Using the spin of an open shell in a 2-RDM bound: 7 electrons in 6 orbitals of the radical [O]C=S with the three bonds at C each 8° out of plane

The radical CHOS (SMILES [O]C=S), with the three bonds at C each 8° out of plane. Bond lengths in Å: O–C 1.19; C–S 1.68. We keep 7 electrons in 6 localized ROHF/cc-pVDZ orbitals of the doublet, and freeze the other 24. Filled in the mean field: 1 = σ(C–S), 2 = π(O–C), 3 = p(S). Half filled: 4 = p′(S). Empty: 5 = π*(O–C), 6 = σ*(C–S).

H = Σ h_pq E_pq + ½ Σ (pq|rs)(E_pq E_rs − δ_qr E_ps), where E_pq = a_p†a_q + b_p†b_q, and a and b annihilate up and down electrons. Our bounds are for this finite model, defined by these rounded integrals, with h_pq = h_qp, (pq|rs) = (qp|rs) = (rs|pq) and all others zero. Repulsion integrals under 6 were replaced by their mean field. All energies are in millihartree.
h11 = −3391, h22 = −2498, h33 = −2547, h44 = −2488, h55 = −2310, h66 = −2387, h12 = 7, h13 = 8, h14 = −9, h15 = −8, h16 = −65, h23 = −97, h25 = 176, h26 = −6, h35 = 45, h45 = −2, h46 = 4, h56 = 44
(11|11) = 672, (11|22) = 341, (11|33) = 418, (11|44) = 403, (11|55) = 426, (11|66) = 552, (22|22) = 595, (22|33) = 234, (22|44) = 220, (22|55) = 515, (22|66) = 346, (33|33) = 453, (33|44) = 410, (33|55) = 286, (33|66) = 387, (44|44) = 468, (44|55) = 266, (44|66) = 381, (55|55) = 536, (55|66) = 421, (66|66) = 512
(12|12) = 9, (13|13) = 35, (14|14) = 24, (15|15) = 22, (16|16) = 124, (23|23) = 9, (25|25) = 149, (26|26) = 8, (34|34) = 24, (35|35) = 34, (36|36) = 21, (46|46) = 21, (56|56) = 24
(11|14) = 9, (11|15) = 8, (11|16) = 52, (11|23) = 29, (11|25) = −86, (11|26) = 6, (11|35) = −18, (22|16) = 79, (22|23) = −15, (22|25) = 95, (22|26) = −7, (22|35) = −70, (22|46) = 10, (33|16) = −52, (33|23) = 7, (33|25) = −39, (33|35) = 46, (33|46) = −8, (44|16) = −62, (44|25) = −35, (44|35) = 42, (44|46) = −10, (55|14) = 7, (55|16) = 103, (55|23) = 8, (55|25) = −7, (55|35) = −66, (55|46) = 7, (66|14) = 8, (66|16) = 56, (66|23) = 20, (66|25) = −71, (66|35) = −13
(12|13) = 12, (12|15) = −13, (12|26) = 7, (12|56) = −13, (13|15) = −13, (13|26) = 6, (13|36) = −18, (13|56) = −17, (14|16) = 7, (14|25) = −6, (14|46) = −19, (15|26) = −11, (15|36) = −6, (15|56) = 20, (16|23) = 11, (16|25) = −33, (16|35) = −46, (16|46) = 7, (23|25) = −32, (26|56) = −11, (34|45) = 7

How cheaply can we narrow the window on the energy E of the lowest doublet, and how much comes from its spin alone? The variational 2-RDM (two-electron reduced density matrix) lower bound, or bootstrap, is a semidefinite program. Its unknowns are the one- and two-body moments (expectation values), and it minimizes ⟨H⟩ under conditions that the true state meets. The moments that it finds, the minimizer, need not be those of any state. They can be taken real, and averaged over spin rotations. For an open shell, averaging over rotations makes the program smaller but the bound weaker. We start with the sum rules ⟨N⟩ = 7, ⟨E_pq N⟩ = 7⟨E_pq⟩ and ⟨S²⟩ = ¾, and with ⟨O†O⟩ ≥ 0 for every O that removes two electrons (the P condition), adds two (Q) or moves one (G). Our plan from the start is to take the state with Sz = S in place of the average over rotations. In the first step we compare that with some cheap conditions, and then we set a target for the gap. At each later step we try further conditions, going on to larger ones, up to a limit, if none gains much. We shortlist them by their results, and from that list keep the cheapest that meets the target, or else the cheapest that gains at least three quarters as much as the best.

For orbital 1, say, α1 = a1†a1, β1 = b1†b1, α1′ = 1 − α1, n1 = E11, m1 = 2 − n1, q1 = n1 − 1, S1 is its spin, and s1 projects on single occupation. A configuration lists the number of electrons in each orbital. The upper bound comes from a truncated configuration-interaction (CI) trial state, here CI in the configurations 222100, 202120, 022102, 121111, 212110, 112111, 122101, 220120, 221110, 211120, 220102 and 002122, at −11798.45. Its main configurations, with their weights rounded down, are 222100 95.9%, 202120 2.7%, 022102 0.44%, 121111 0.30%, 212110 0.15%, 112111 0.12%. We build several such states with the help of full CI, which is affordable here, and pick one with a small error. Full CI also guides the search, by showing how much is left to gain. Numbers are computed in floating point unless they are called proved. Proved bounds are rounded outwards. Unproved energies and gains can be off by 1 in their last digit, as we round them so that they add up. Working uses the printed numbers, an expectation value given without working uses the unrounded moments, and a 0 may be a small number rounded.

Step 1. P, Q and G give −11807.46, which leaves a gap of 9.01. We show a few of the moments, rounded, in units of 10⁻⁴. We mostly pick ones that differ a lot from the trial state's, or that a test below depends on.
moment | meaning | trial state | minimizer
q4 | excess electrons in p′(S) | 0 | 624
s4 | p′(S) singly occupied | 10000 | 9371
m1n6 | holes in σ(C–S) times electrons in σ*(C–S) | 238 | 378
m1q4 | holes in σ(C–S) times excess electrons in p′(S) | 0 | 117
S2·S3 | spin correlation of π(O–C) and p(S) | −2 | 38
S2·S4 | spin correlation of π(O–C) and p′(S) | −1 | 47
E61E53 | electrons from σ(C–S) to σ*(C–S) and from p(S) to π*(O–C) | 1060 | 1580
Against the trial state, the minimizer changes the terms of H that move no electrons by +15.5. Among the others, it saves most on moving two electrons from σ(C–S) and p(S) to π*(O–C) and σ*(C–S) (−4.7), then an electron from p(S) to π*(O–C) (−3.5), then an electron from σ(C–S) to σ*(C–S) (−3.5).

In this step we search separately for inequalities that involve the total spin, and reserve up to two numbered tests for them, even if other kinds of test promise more. To find the other numbered tests, we scan thousands of simple inequalities and equations at the minimizer, and pick a few that it breaks, favouring short ones with a large estimated gain. For contrast, we sometimes add one that it meets.

(1) Let T = S2 + S5, the spin of π(O–C) and π*(O–C), and R = S − T. They must couple to spin ½, so T·S = ½(S² + T² − R²) is 0 if T² = 0, and otherwise has these ranges: T² = ¾, −¼ to ¾; T² = 2, −½ to 1. So T² − T·S ≥ 0.
⟨T·R⟩ = ⟨S1·S2 + S2·S3 + S2·S4 + S2·S6 + S1·S5 + S3·S5 + S4·S5 + S5·S6⟩ = −24 + 38 + 47 + 16 + 22 + (−38) + 2 + (−17) = 46
With T·S = T² + T·R, ⟨T² − T·S⟩ = ⟨−T·R⟩ = −46, which is impossible. The trial state gives 41. Mixing in 46/87 ≈ 53% of the trial state would repair it, so alone it can close at most that much of the gap.

(2) While π(O–C) holds one electron, the other orbitals have spin 0 or 1, to make ½ in all. Then S2·S = ½(S² + S2² − (S − S2)²) is ¾ or −¼. So S2·S ≤ ¾ s2.
⟨S2·S⟩ = ⟨¾ s2 + S1·S2 + S2·S3 + S2·S4 + S2·S5 + S2·S6⟩ = ¾(96) + (−24) + 38 + 47 + (−19) + 16 = 130
⟨¾ s2 − S2·S⟩ = ¾(96) − 130 = −58, which is impossible. The trial state gives 24.3. So alone it can close at most 58/82.3 ≈ 70% of the gap.

(3) X = α4 + α6 − α1′ takes integer values, so X(X − 1) ≥ 0.
⟨½X(X − 1)⟩ = ⟨α1′ − α1′α4 − α1′α6 + α4α6⟩ = 109 − 94 − 108 + 72 = −21, which is impossible. The trial state gives 3.4.

Erdahl's T2 condition is ⟨O†O + OO†⟩ ≥ 0 for any sum O of products of a creator followed by two annihilators. The three-body terms cancel. T2′ extends T2 by letting each of its two squares add its own single annihilators, on any of the same orbitals, to O. Braces limit O to some orbitals. Three sets in braces give the orbitals for each of O's three factors. Doublet or quartet limits O to that spin. We can ask that a few orbitals have a positive reduced density matrix, with only the electron numbers and spins that the other orbitals can complete. Its higher moments are new unknowns, shared with any other condition on those orbitals.
A condition's cost is its number of Lagrange multipliers: one for an equation or inequality, and r(r + 1)/2 for each spin block with r rows, which makes 2034 for P, Q and G. Its least eigenvalue is that of its matrix at the current minimizer, in the moments' units, with a row for each distinct product of operators. Its gain is the rise in the bound when we add it and solve again. A density matrix has a row for each allowed state. Higher moments are chosen to make the least eigenvalue as large as possible, even where kept conditions share them.
Instead of averaging over rotations, we can take the member |ψ⟩ of the multiplet with Sz = S. Its up and down moments are then separate unknowns, the sum rules say that N↑ − 4, N↓ − 3 and S₊ = Σ a_p†b_p annihilate it, and each block has one change in Sz instead of one spin.
To search for good orbitals for a type of condition, we estimate the gains of many choices, solve with up to three of the most promising, and list the best. Other candidates may just take the orbitals of a numbered test. In all we solve with 14 conditions, and list 9.
condition | cost | least eigenvalue | gain
(2) alone | 1 | – | 0.14
(1) alone | 1 | – | 0.09
(3) alone | 1 | – | 0.12
(3) for every choice of orbitals | 20 | – | 0.17
quartet T2 on {1,4,6} | 45 | −37 | 0.71
density matrices of {1,4,6} and {2,3,5} | 208 | −9.3 | 2.74
T2′ on {2,5,6}†{1}{5,6} | 231 | −20 | 0.39
T2 on {1,2,6}†{4,6}{1,4,5} | 681 | −36 | 1.22
P, Q and G for Sz = S | 5772 | – | 3.95
Taking Sz = S gains most in this table, but we put a low cap on the others' cost. Adding all of T1 instead, as defined below, would gain 5.58 at a cost of 2695. As planned, we take Sz = S from now on, and the gap falls to 5.06. We set a target of 2.

Step 2.
moment | meaning | trial state | minimizer
s4 | p′(S) singly occupied | 10000 | 9761
m1n5 | holes in σ(C–S) times electrons in π*(O–C) | 49 | 164
α3 − β3 | spin density of p(S) | 10 | 180
α4 − β4 | spin density of p′(S) | 9978 | 9717
E61E53 | electrons from σ(C–S) to σ*(C–S) and from p(S) to π*(O–C) | 1060 | 1389

(4) X = β5 + β6 − β1′ takes integer values, so X(X − 1) ≥ 0.
⟨½X(X − 1)⟩ = ⟨β1′ − β1′β5 − β1′β6 + β5β6⟩ = 96 − 40 − 92 + 20 = −16, which is impossible. The trial state gives 6.6.

(5) In a doublet, the spins of π(O–C) and π*(O–C) are correlated equally along every axis, since S2·S5 − 3 S2z S5z has spin 2, which can't couple ½ to ½.
⟨S2·S5 − 3 S2z S5z⟩ = ⟨½ α2′α5 − ½ β2′α5 − ½ α2′β5 − a2†b5†b2a5 + ½ β2′β5⟩ = ½(310) − ½(330) − ½(298) − 10 + ½(312) = −13, which is impossible.

T1 is like T2, but for products of three annihilators. Spin-resolved P, Q and G count only the part of O|ψ⟩ whose spin equals its Sz = M ≥ 0. With O′ = [S₊, O] and O″ = [S₊, O′], its squared norm is ⟨O†O⟩ − ⟨O′†O′⟩/(2M + 2) + ⟨O″†O″⟩/(2(2M + 2)(2M + 3)). The quadrupole sum rules say that all two-body operators of spin 2 have zero expectation in a doublet.
We solve with 13 conditions, and list 9.
condition | cost | least eigenvalue | gain
T1 on {2,3,5} | 92 | −26 | 0.50
T2 on {1,2} | 116 | 16 | 0.00
quadrupole sum rules | 120 | – | 0.37
density matrix of {1,5,6} | 218 | – | 0.52
T1 on {6}{1,5,6}{1,2,3,5} | 492 | −36 | 0.83
T2 on {2,5}†{1,6}{1,4,6} | 548 | −30 | 0.43
spin-resolved Q | 786 | −20 | 0.13
spin-resolved P | 786 | −7.9 | 0.01
spin-resolved G | 3294 | −18 | 0.43
We keep T1 on {6}{1,5,6}{1,2,3,5}, and the gap falls to 4.23.

Step 3. The unit is now 10⁻⁵.
moment | meaning | trial state | minimizer
s4 | p′(S) singly occupied | 100000 | 97727
m1n6 | holes in σ(C–S) times electrons in σ*(C–S) | 2376 | 2996
α3 − β3 | spin density of p(S) | 99 | 1775
α4 − β4 | spin density of p′(S) | 99781 | 97286
E61E53 | electrons from σ(C–S) to σ*(C–S) and from p(S) to π*(O–C) | 10602 | 13086

(6) This tests the amplitude for moving a pair from σ(C–S) to p(S) with the T1 operators u = a1b1b6 and v = a3b3b6, writing (u,v) for ⟨u†v + vu†⟩.
(u,u) = ⟨α1β1β6 + α1′β1′β6′⟩ = ⟨β6 + α1′β1′ − α1′β6 − β1′β6⟩ = 925 + 551 − 568 − 850 = 58
(v,v) = ⟨α3β3β6 + α3′β3′β6′⟩ = ⟨β6 + α3′β3′ − α3′β6 − β3′β6⟩ = 925 + 362 − 265 − 376 = 646
(u,v) = ⟨a3†b3†b1a1⟩ = 318
For O = 3u − v, (O,O) = 9(58) + 646 − 6(318) = −740, which is impossible. The trial state gives 181.

(7) An orbital that is empty or doubly occupied acts as a spin ½ (Anderson's pseudospin), which adding a pair flips. W = ¼[(n1 − 1)(n3 − 1) + (E13² + E31²)] is a product of the pseudospins of σ(C–S) and p(S). It is ¼ or −¾ if neither is singly occupied, and otherwise 0. So W ≤ ¼(1 − s3).
⟨¼(1 − s3) − W⟩ = ⟨¼ α1′ + ¼ β1′ − ¼ α1′α3′ − ¼ β1′α3′ − ¼ α1′β3′ − ¼ β1′β3′ + ½ α3′β3′ − a3†b3†b1a1⟩ = ¼(883) + ¼(919) − ¼(86) − ¼(216) − ¼(342) − ¼(387) + ½(362) − 318 ≈ 56, so it holds. The trial state gives 222.

(8) In a doublet, the spins of π(O–C) and p′(S) are correlated equally along every axis, since 3 S2z S4z − S2·S4 has spin 2, which can't couple ½ to ½.
⟨3 S2z S4z − S2·S4⟩ = ⟨−½ α2′α4 + ½ β2′α4 + ½ α2′β4 + a2†b4†b2a4 − ½ β2′β4⟩ = −½(3063) + ½(3332) + ½(470) + 20 − ½(1071) = −146, which is impossible.

We solve with 14 conditions, and list 12.
condition | cost | least eigenvalue | gain
(7) for every choice of orbitals | 30 | – | 0.00
T1 on {1,3,6} | 92 | −86 | 0.10
T1 on {2,3,5} | 92 | −329 | 0.52
T2 on {2,4} | 116 | −48 | 0.00
quadrupole sum rules | 120 | – | 0.21
(6) for every choice of orbitals | 120 | – | 0.04
density matrix of {1,5,6} | 218 | – | 0.22
T1 on {2,5}{1,2,3}{1,3,5} | 526 | −346 | 0.73
T2 on {1,6}†{2,5}{2,3,5} | 548 | −236 | 0.62
spin-resolved P | 786 | −58 | 0.01
spin-resolved Q | 786 | −96 | 0.08
spin-resolved G | 3294 | −156 | 0.29
We keep T1 on {2,5}{1,2,3}{1,3,5}, and the gap falls to 3.50.

Step 4. The unit is now 10⁻⁴.
moment | meaning | trial state | minimizer
s4 | p′(S) singly occupied | 10000 | 9869
m1n6 | holes in σ(C–S) times electrons in σ*(C–S) | 238 | 292
α3 − β3 | spin density of p(S) | 10 | 100
α4 − β4 | spin density of p′(S) | 9978 | 9828
E61E53 | electrons from σ(C–S) to σ*(C–S) and from p(S) to π*(O–C) | 1060 | 1301
Against the trial state, the minimizer changes the terms of H that move no electrons by +6.4. Among the others, it saves most on moving two electrons from σ(C–S) and p(S) to π*(O–C) and σ*(C–S) (−2.2), then an electron from σ(C–S) to σ*(C–S) (−1.1), then a pair from π(O–C) to π*(O–C) (−0.9).

(9) This tests the amplitude for moving a pair from σ(C–S) to p(S) with the T1 operators u = a1b1b6, v = a3b3b6 and w = a3b3b4.
(u,u) = ⟨α1β1β6 + α1′β1′β6′⟩ = ⟨β6 + α1′β1′ − α1′β6 − β1′β6⟩ = 91 + 53 − 57 − 83 = 4
(v,v) = ⟨α3β3β6 + α3′β3′β6′⟩ = ⟨β6 + α3′β3′ − α3′β6 − β3′β6⟩ = 91 + 24 − 25 − 35 = 55
(w,w) = ⟨α3β3β4 + α3′β3′β4′⟩ = ⟨β4 + α3′β3′ − α3′β4 − β3′β4⟩ = 151 + 24 − 33 − 125 = 17
(u,v) = ⟨a3†b3†b1a1⟩ = 29
(u,w) = 0
(v,w) = ⟨b6†b4 − b6†b4α3′ − b6†b4β3′⟩ = 11 − (−2) − (−4) = 17
For O = 4u − 2v + w, (O,O) = 16(4) + 4(55) + 17 − 16(29) + 8(0) − 4(17) = −231, which is impossible. The trial state gives 122. So alone it can close at most 231/353 ≈ 65% of the gap.

We solve with 20 conditions, and list 12. From a long list like this one we also drop some at random, but never the best of all.
condition | cost | least eigenvalue | gain
(9) alone | 1 | – | 0.07
(9) with any coefficients | 6 | −11 | 0.08
T1 on {1,3,6} | 92 | −8.9 | 0.09
quadrupole sum rules | 120 | – | 0.17
T2 on {2,3,6}†{1}{1,3,6} | 504 | −5.9 | 0.04
T1 on {1,3}{5,6}{1,2,3} | 548 | −16 | 0.18
T1 on {1,2,5,6} | 620 | −11 | 0.18
spin-resolved Q | 786 | −10 | 0.08
spin-resolved P | 786 | −18 | 0.02
T1 on {1,6}{2,3,5}{1,2,3,5} | 1422 | −26 | 0.67
T2 on {2,3,5}†{1,5,6}{1,5,6} | 1422 | −11 | 0.10
spin-resolved G | 3294 | −15 | 0.24
We keep T1 on {1,6}{2,3,5}{1,2,3,5}, and the gap falls to 2.83.

Step 5.
moment | meaning | trial state | minimizer
s4 | p′(S) singly occupied | 10000 | 9880
m1n6 | holes in σ(C–S) times electrons in σ*(C–S) | 238 | 284
α3 − β3 | spin density of p(S) | 10 | 92
α4 − β4 | spin density of p′(S) | 9978 | 9838
E61 | an electron from σ(C–S) to σ*(C–S) | −45 | −62

(10) This tests the amplitude for moving a pair from σ(C–S) to p(S) with the T1 operators u = a1b1b6, v = a3b3b6 and w = a1b2b5.
(u,u) = ⟨α1β1β6 + α1′β1′β6′⟩ = ⟨β6 + α1′β1′ − α1′β6 − β1′β6⟩ = 87 + 54 − 57 − 80 = 4
(v,v) = ⟨α3β3β6 + α3′β3′β6′⟩ = ⟨β6 + α3′β3′ − α3′β6 − β3′β6⟩ = 87 + 22 − 20 − 26 = 63
(w,w) = ⟨α1β2β5 + α1′β2′β5′⟩ = ⟨β5 + α1′β2′ − α1′β5 − β2′β5⟩ = 334 + 29 − 24 − 307 = 32
(u,v) = ⟨a3†b3†b1a1⟩ = 26
(u,w) = ⟨b1†b6†b5b2⟩ = 3
(v,w) = 0
For O = 9u − 3v − w, (O,O) = 81(4) + 9(63) + 32 − 54(26) − 18(3) + 6(0) = −535, which is impossible. The trial state gives 183. So alone it can close at most 535/718 ≈ 75% of the gap.

(11) In a doublet, the spins of σ(C–S) and σ*(C–S) are correlated equally along every axis, since 3 S1z S6z − S1·S6 has spin 2, which can't couple ½ to ½.
⟨3 S1z S6z − S1·S6⟩ = ⟨−½ α1′α6 + ½ β1′α6 + ½ α1′β6 + a1†b6†b1a6 − ½ β1′β6⟩ = −½(81) + ½(66) + ½(57) + 16 − ½(80) = −3, which is impossible.

We solve with 24 conditions, and list 12.
condition | cost | least eigenvalue | gain
(10) alone | 1 | – | 0.05
quadrupole sum rules | 120 | – | 0.19
T2 on {1,6}†{4}{1,5,6} | 384 | −2.6 | 0.01
spin-resolved Q | 786 | −7.3 | 0.05
spin-resolved P | 786 | −9.0 | 0.01
density matrices of {1,3,6}, {1,4,6}, {2,3,5} and {2,4,5} | 872 | – | 0.34
T2 on {2,3,5,6}†{2,3,5}{2,3,5} | 2508 | −14 | 0.04
T1 on {1,2,3,5,6} | 2660 | −14 | 0.50
T2′ on {1,2,3,4,5,6}†{1}{1,4,6} | 3126 | −6.1 | 0.04
spin-resolved G | 3294 | −15 | 0.20
T2 on {1,3,4,5,6}†{1,4}{1,3,4,6} | 7960 | −11 | 0.17
all of T1 | 8610 | −30 | 1.01
We keep all of T1, and the gap falls to 1.82.

That meets the target. All three spin-resolved conditions and the quadrupole sum rules, in place of our additions, would leave 4.26. Leaving out each addition in turn would lose 0.00, 0.00, 0.00 and 1.01. So T1 on {1,6}{2,3,5}{1,2,3,5}, the costliest that the target can spare, could now be dropped, which would save 1422 and leave a gap of 1.82. For comparison, P, Q and G for Sz = S would leave 1.08 with all of T2′ at a cost of 109632.

For the conditions that we kept, the Lagrange multipliers write H as a constant plus terms with nonnegative expectation values (a sum-of-squares certificate, too long to print). Rounding them and the trial state, checking in exact arithmetic and rounding the result outwards proves −11800.28 ≤ E ≤ −11798.44.
Evaluating the certificate in the trial state shows where the remaining gap is, rounded so as to add up: 0.24 in Q, 0.66 in G and 0.92 in all of T1. The other conditions have under 0.01 each. Full CI gives −11799.50, so 1.05 of the gap is the trial state's own error.